Nucleation of superconductivity in a film in a uniform magnetic field

The linearized Ginzburg–Landau operator H = −∂²/∂x² + (−i∂/∂y − A(x))² + V(x) acts in the continuum strip, with ∂ψ/∂x = 0 at x = 0 and ∂ψ/∂x = 0 at x = 1.5. The field B = A′ is 2 for 0 < x < 1 and 2 for 1 < x < 1.5, and A(0) = 0. V is −0.5 for 1 < x < 1.5, and otherwise 0. Enclose E, the bottom of the spectrum.

Bounds are rounded outwards (lower ones down, upper ones up), and the least values of G and the parabolas' minima are rounded down. Gaps come from the printed numbers.

Here A = 2x and 2x in turn. For ψ = e^(iky)f(x), the potential for f is (A − k)² + V, with lowest level E(k).

From above, take f = 27 + 12x − 4x² on 0 < x < 1.5.
x | ∫f² | ∫f′² | ∫Af² | ∫A²f²
0 to 1 | 5041/5 | 208/3 | 16379/15 | 52764/35
1 to 1.5 | 6361/10 | 8/3 | 95593/60 | 283029/70
The best k is ⟨A⟩ ≈ 1.6330, with energy 0.0438 + 3.3758 − 2.6667 − 0.1934 (the last from V), so E ≤ 0.560.

At k = 1.7, for any continuous F, expanding ∫(f′ + Ff)² ≥ 0 bounds E(k) by the least of G = F′ − F² + (A − 1.7)² + V.
x | F | G | least
0 to 0.25 | −1.2x | 1.69 − 6.8x + 2.56x² | 0.150
0.25 to 0.5 | −0.25 − 0.2x | 2.6275 − 6.9x + 3.96x² | 0.167
0.5 to 0.75 | −0.45 + 0.2x | 2.8875 − 6.62x + 3.96x² | 0.150
0.75 to 1 | −0.48 + 0.24x | 2.8996 − 6.5696x + 3.9424x² | 0.162
1 to 1.25 | −0.88 + 0.64x | 2.2556 − 5.6736x + 3.5904x² | 0.172
1.25 to 1.5 | −0.13 + 0.04x | 2.4131 − 6.7896x + 3.9984x² | 0.173
The boundary terms have the right sign, as F(0) = 0 ≥ 0 and F(1.5) = −0.07 ≤ 0, so E(1.7) ≥ 0.150, against an uncertified estimate of 0.549.

A ranges from 0 to 3, and beyond those k the potential only rises. In between, E(k) − k² is a minimum of functions linear in k, so it's concave and lies above its chords. Fine step potentials bound E(k) at each node:
k | E(k) ≥ | parabola below E back to the last node (rounded) | its minimum
0 | 1.843 | – | –
1.2 | 0.635 | k² − 2.2067k + 1.8430 | 0.625 at 1.10
1.5 | 0.558 | k² − 2.9567k + 2.7430 | 0.557 at 1.48
1.62 | 0.548 | k² − 3.2033k + 3.1130 | 0.547 at 1.60
1.7 | 0.548 | k² − 3.3200k + 3.3020 | 0.546 at 1.660
1.9 | 0.574 | k² − 3.4700k + 3.5570 | 0.546 at 1.74
3 | 1.551 | k² − 4.0118k + 4.5865 | 0.562 at 2.01
The weakest stretch, 1.62 to 1.7, gives E ≥ 0.546.

Finite elements at k = 1.656 give E ≤ 0.54784. Adding nodes where the bound is weakest, with each E(k) bounded to five places:
nodes | weakest k | lower | gap/max abs(B) | seconds
2 | 1.55 | −0.6 | 0.57 | 0.04
4 | 1.18 | 0.454 | 0.047 | 0.06
7 | 1.66 | 0.5467 | 5.7e-4 | 0.09
10 | 1.67 | 0.54757 | 1.4e-4 | 0.1
With 10 nodes, the parabolas stay above the unrounded upper bound outside [1.62, 1.7], so any minimizing k lies there.

At k = 1.656, ⟨x⟩ ≈ 0.83, ⟨(A − k)²⟩ ≈ 0.692 and E″ ≈ 0.88, and the regions hold 0.6050 and 0.3950 of the state (uncertified). The commutator bound H ≥ B + V ≥ 1.5 is false here, as it omits a boundary term.